Excited levels of the Cornell potential for bottomonium, bounded by tangent power laws

In the continuum in three dimensions, H = −0.2∇² + V(r), in GeV and GeV⁻¹, for two quarks of mass 5, with V(r) = −0.4/r + 0.2r. A level (n,ℓ) has n radial nodes and angular momentum ℓ. Bound (0,5), (1,4), (2,2), (3,1), (0,6), (2,3), (0,8), (0,12) and (0,20), with errors relative to each level's kinetic energy.

Bounds are rounded outwards (lower ones down, upper ones up). Errors and gaps come from the printed numbers.

Here V′ = 0.4/r² + 0.2 is positive, and V″ = −0.8/r³. If V is a convex function of h(r), each tangent c + a h lies below V and bounds every level from below, by min–max. Concavity gives upper bounds. Any contact radius t is valid. The tables round the best t, and give the tangent's a and c, the level in the potential a h, and the bound that results. Errors are measured from the middle of the node count's intervals, in the last table.

For h = −1/r, rV″ + 2V′ = 0.4 is positive, so V is convex in h. Then a = 0.4 + 0.2t² and c = 0.4t. The Coulomb levels give E ≥ c − 1.25a²/N², with N = n + ℓ + 1. This is best where t³V′ = 0.4t + 0.2t³ equals 0.4N².
level | N | t | a | c | level of a h | lower | error
(0,5) | 6 | 4 | 3.600 | 1.6000 | −0.4500 | 1.150 | 11%
(1,4) | 6 | 4 | 3.600 | 1.6000 | −0.4500 | 1.150 | 30%
(2,2) | 5 | 3.5 | 2.850 | 1.4000 | −0.4061 | 0.993 | 52%
(3,1) | 5 | 3.5 | 2.850 | 1.4000 | −0.4061 | 0.993 | 67%
(0,6) | 7 | 4.5 | 4.450 | 1.8000 | −0.5052 | 1.294 | 9.5%
(2,3) | 6 | 4 | 3.600 | 1.6000 | −0.4500 | 1.150 | 46%
(0,8) | 9 | 5.3 | 6.018 | 2.1200 | −0.5589 | 1.561 | 7.5%
(0,12) | 13 | 6.9 | 9.922 | 2.7600 | −0.7282 | 2.031 | 5.5%
(0,20) | 21 | 9.5 | 18.45 | 3.8000 | −0.9649 | 2.835 | 3.4%

For h = r², rV″ − V′ = −1.2/r² − 0.2 is negative, so V is concave in h. Then a = 0.2/t³ + 0.1/t and c = 0.1t − 0.6/t. The oscillator gives E ≤ c + M√(0.2a), with M = 4n + 2ℓ + 3. This is best where t³V′ = 0.4t + 0.2t³ equals 0.1M².
level | M | t | a | c | level of a h | upper | error
(0,5) | 13 | 4.2 | 0.02651 | 0.2771 | 0.9466 | 1.224 | 5.2%
(1,4) | 15 | 4.7 | 0.023203 | 0.3423 | 1.0218 | 1.365 | 13%
(2,2) | 15 | 4.7 | 0.023203 | 0.3423 | 1.0218 | 1.365 | 22%
(3,1) | 17 | 5.1 | 0.021116 | 0.3924 | 1.1048 | 1.498 | 27%
(0,6) | 15 | 4.7 | 0.023203 | 0.3423 | 1.0218 | 1.365 | 4.4%
(2,3) | 17 | 5.1 | 0.021116 | 0.3924 | 1.1048 | 1.498 | 19%
(0,8) | 19 | 5.5 | 0.019384 | 0.4409 | 1.1830 | 1.624 | 3.2%
(0,12) | 27 | 7 | 0.014869 | 0.6143 | 1.4724 | 2.087 | 2.2%
(0,20) | 43 | 9.7 | 0.0105284 | 0.9081 | 1.9732 | 2.882 | 1.4%

For h = r, V″ = −0.8/r³ is negative, so V is concave in h. Then a = 0.4/t² + 0.2 and c = −0.8/t. By scaling, E ≤ c + 0.2ε(5a)^(2/3), where ε is a node-count bound for −∇² + r.
level | ε | t | a | c | level of a h | upper | error
(0,5) | 6.4931 | 4.2 | 0.222676 | −0.19048 | 1.39501 | 1.2046 | 1.0%
(1,4) | 6.9993 | 4.5 | 0.21975 | −0.1778 | 1.4906 | 1.313 | 2.8%
(2,2) | 6.8689 | 4.4 | 0.22066 | −0.18182 | 1.46683 | 1.286 | 6.6%
(3,1) | 7.4057 | 4.8 | 0.21736 | −0.1667 | 1.5657 | 1.399 | 8.8%
(0,6) | 7.156 | 4.6 | 0.218904 | −0.17391 | 1.52002 | 1.3462 | 0.74%
(2,3) | 7.5047 | 4.9 | 0.21666 | −0.1633 | 1.5832 | 1.420 | 4.3%
(0,8) | 8.3982 | 5.5 | 0.213223 | −0.14545 | 1.75288 | 1.6075 | 0.42%
(0,12) | 10.645 | 7 | 0.208163 | −0.11429 | 2.18654 | 2.0723 | 0.20%
(0,20) | 14.553 | 9.6 | 0.2043403 | −0.083333 | 2.952559 | 2.86923 | 0.077%

A validated node count gives the true levels. They are shown with the gap between the best bounds above, the uncertified kinetic energy and mean radius, and the local power 1 + rV″/V′ there:
level | E between | envelope gap | ⟨T⟩ | ⟨r⟩ | power
(0,5) | 1.19977 and 1.19978 | 12% | 0.467 | 4.17 | 0.79
(1,4) | 1.2988 and 1.2989 | 32% | 0.502 | 4.50 | 0.82
(2,2) | 1.2531 and 1.2532 | 59% | 0.500 | 4.38 | 0.81
(3,1) | 1.3516 and 1.3517 | 75% | 0.539 | 4.73 | 0.84
(0,6) | 1.34243 and 1.34244 | 10% | 0.508 | 4.63 | 0.83
(2,3) | 1.3968 and 1.3969 | 50% | 0.537 | 4.83 | 0.84
(0,8) | 1.60503 and 1.60504 | 7.9% | 0.585 | 5.48 | 0.88
(0,12) | 2.07087 and 2.07088 | 5.7% | 0.729 | 7.00 | 0.92
(0,20) | 2.868469 and 2.868470 | 3.5% | 0.984 | 9.63 | 0.96

Of the eight steps between these levels in order of energy, the envelopes prove (2,3) < (0,8), (0,8) < (0,12) and (0,12) < (0,20). Convexity in −1/r itself (Baumgartner–Grosse–Martin) puts (1,4) above (0,5), (2,3) above (1,4) and (3,1) above (2,2), in fact by 0.099, 0.098 and 0.099. Concavity in r² puts (2,2) below (1,4), (1,4) below (0,6) and (3,1) below (2,3), in fact by 0.046, 0.044 and 0.045.